A massless particle in a power-law potential in one dimension: local-energy bounds for a nonlocal operator

In the continuum in one dimension (ħ = c = 1), H = |p| + V(r), where |p| = √(−∇²), r = |x| and V = r^(5/2). Bound the lowest level E for even parity and odd parity. Gaps are relative to the kinetic energy.

Bounds are rounded outwards (lower ones down, upper ones up). Gaps come from the printed numbers.

Dividing out x turns the odd sector into the radial problem in D = 3 dimensions, and the even one has D = 1. The kernel of |p| is negative off the diagonal, so Barta's inequality survives: E ≥ inf L, with L = V + (|p|ψ)/ψ, for any positive ψ. Take ψ = z^h Q(z), with z = a²/(a² + r²), h = (D + 1)/2 and a polynomial Q. Since z^h is the Poisson kernel, |p| acts on it by a derivative in a, and further derivatives give |p|z^(h+j) = z^h Tⱼ(z)/a, with T₀ = 2hz − 1 and Tⱼ₊₁ = Tⱼ + [Tⱼ/2 − (1 − z)(hTⱼ + zTⱼ′)]/(h + j). For each number of terms, a is chosen anew and linear programs choose Q, which is rounded to integers, and interval arithmetic proves each infimum. The tables show L at a few radii, the Ritz upper bound from the same functions, and the gap between the two bounds.

For even parity, D = 1, and the recursion starts with T₀ = −1 + 2z, T₁ = −1/2 − 2z + 4z², T₂ = −3/8 − 3z/4 − 3z² + 6z³ and T₃ = −5/16 − z/2 − z² − 4z³ + 8z⁴.
- a = 1.2 and Q = 1 give L = V + (−5 + 10z)/6 ≥ 0.76, tightest at r ≈ 0.48. This ψ has ⟨|p|⟩ = 5/12 and ⟨V⟩ ≈ 3.3463.
- a = 1.5 and Q = 1 + 2691z give L = V + (−2693 − 10760z + 21528z²)/(3Q) ≥ 0.85, tightest at r ≈ 0.64.
- a = 1.2 and Q = 1 + 5132z − 2603z² give L = V + (−63635 − 332390z + 1133480z² − 624720z³)/(48Q) ≥ 0.927, tightest at r ≈ 0.57.
- a = 1.5 and Q = 2 − 24z + 109z² − 59z³ give L = V + (−199 − 4z − 5824z² + 14240z³ − 7552z⁴)/(24Q) ≥ 0.983, tightest at r ≈ 0.066 and 0.86.
- a = 1.2 and Q = 103 − 1450z + 8141z² − 12595z³ + 8474z⁴ − 2182z⁵ give L ≥ 0.997, tightest at r ≈ 0.50 and 1.1.
terms | L(0.08) | L(0.2) | L(0.4) | L(1) | L(2) | lower | upper | gap | lower bound's time
1 | 0.828 | 0.806 | 0.768 | 1.150 | 5.265 | 0.76 | 3.7630 | 421% | 9 ms
2 | 0.993 | 0.965 | 0.900 | 1.031 | 4.359 | 0.85 | 1.0652 | 30% | 0.2 s
3 | 0.928 | 0.928 | 0.930 | 1.064 | 4.174 | 0.927 | 1.0235 | 14% | 0.2 s
4 | 0.983 | 0.986 | 0.997 | 0.993 | 1.980 | 0.983 | 1.0016 | 2.6% | 0.2 s
6 | 0.9975 | 0.9977 | 0.9975 | 0.9975 | 1.1049 | 0.997 | 1.00006 | 0.43% | 0.3 s
With up to eight terms Ritz reaches 0.99983, which leaves a gap of 0.40% of the kinetic energy, itself about 0.714.

For odd parity, D = 3, and the recursion starts with T₀ = −1 + 4z, T₁ = −1/4 − 2z + 6z², T₂ = −1/8 − z/2 − 3z² + 8z³ and T₃ = −5/64 − z/4 − 3z²/4 − 4z³ + 10z⁴.
- a = 1.2 and Q = 1 give L = V + (−5 + 20z)/6 ≥ 2.04, tightest at r ≈ 0.80. This ψ has ⟨|p|⟩ = 5/4 and ⟨V⟩ ≈ 1.9520.
- a = 1.5 and Q = 1 + 3141z give L = V + (−3145 − 25112z + 75384z²)/(6Q) ≥ 2.13, tightest at r ≈ 0.82.
- a = 2 and Q = 4 − 20z + 27z² give L = V + (−19 + 340z − 1608z² + 1728z³)/(16Q) ≥ 2.273, tightest at r ≈ 0.87.
- a = 2.5 and Q = 1 + 6888z − 23025z² + 20191z³ give L = V + (−27027 − 467664z + 6096624z² − 16957696z³ + 12922240z⁴)/(160Q) ≥ 2.302, tightest at r ≈ 0.76.
- a = 2 and Q = 1 + 2587z − 11064z² + 9571z³ + 13701z⁴ − 11215z⁵ give L ≥ 2.3419, tightest at r ≈ 0.26 and 0.92.
terms | L(0.15) | L(0.4) | L(0.8) | L(2) | L(4) | lower | upper | gap | lower bound's time
1 | 2.46 | 2.27 | 2.05 | 5.71 | 31.44 | 2.04 | 3.202 | 69% | 8 ms
2 | 2.47 | 2.32 | 2.14 | 5.30 | 29.81 | 2.13 | 2.419 | 17% | 0.1 s
3 | 2.484 | 2.397 | 2.277 | 2.740 | 31.91 | 2.273 | 2.3828 | 6.5% | 0.2 s
4 | 2.399 | 2.347 | 2.303 | 2.684 | 32.30 | 2.302 | 2.3782 | 4.5% | 0.2 s
6 | 2.3432 | 2.3433 | 2.3430 | 2.3738 | 31.18 | 2.3419 | 2.34869 | 0.40% | 0.4 s
With up to eight terms Ritz reaches 2.34865, which leaves a gap of 0.40% of the kinetic energy, itself about 1.68.

The step from even parity to odd parity is between 1.3420 and 1.3517.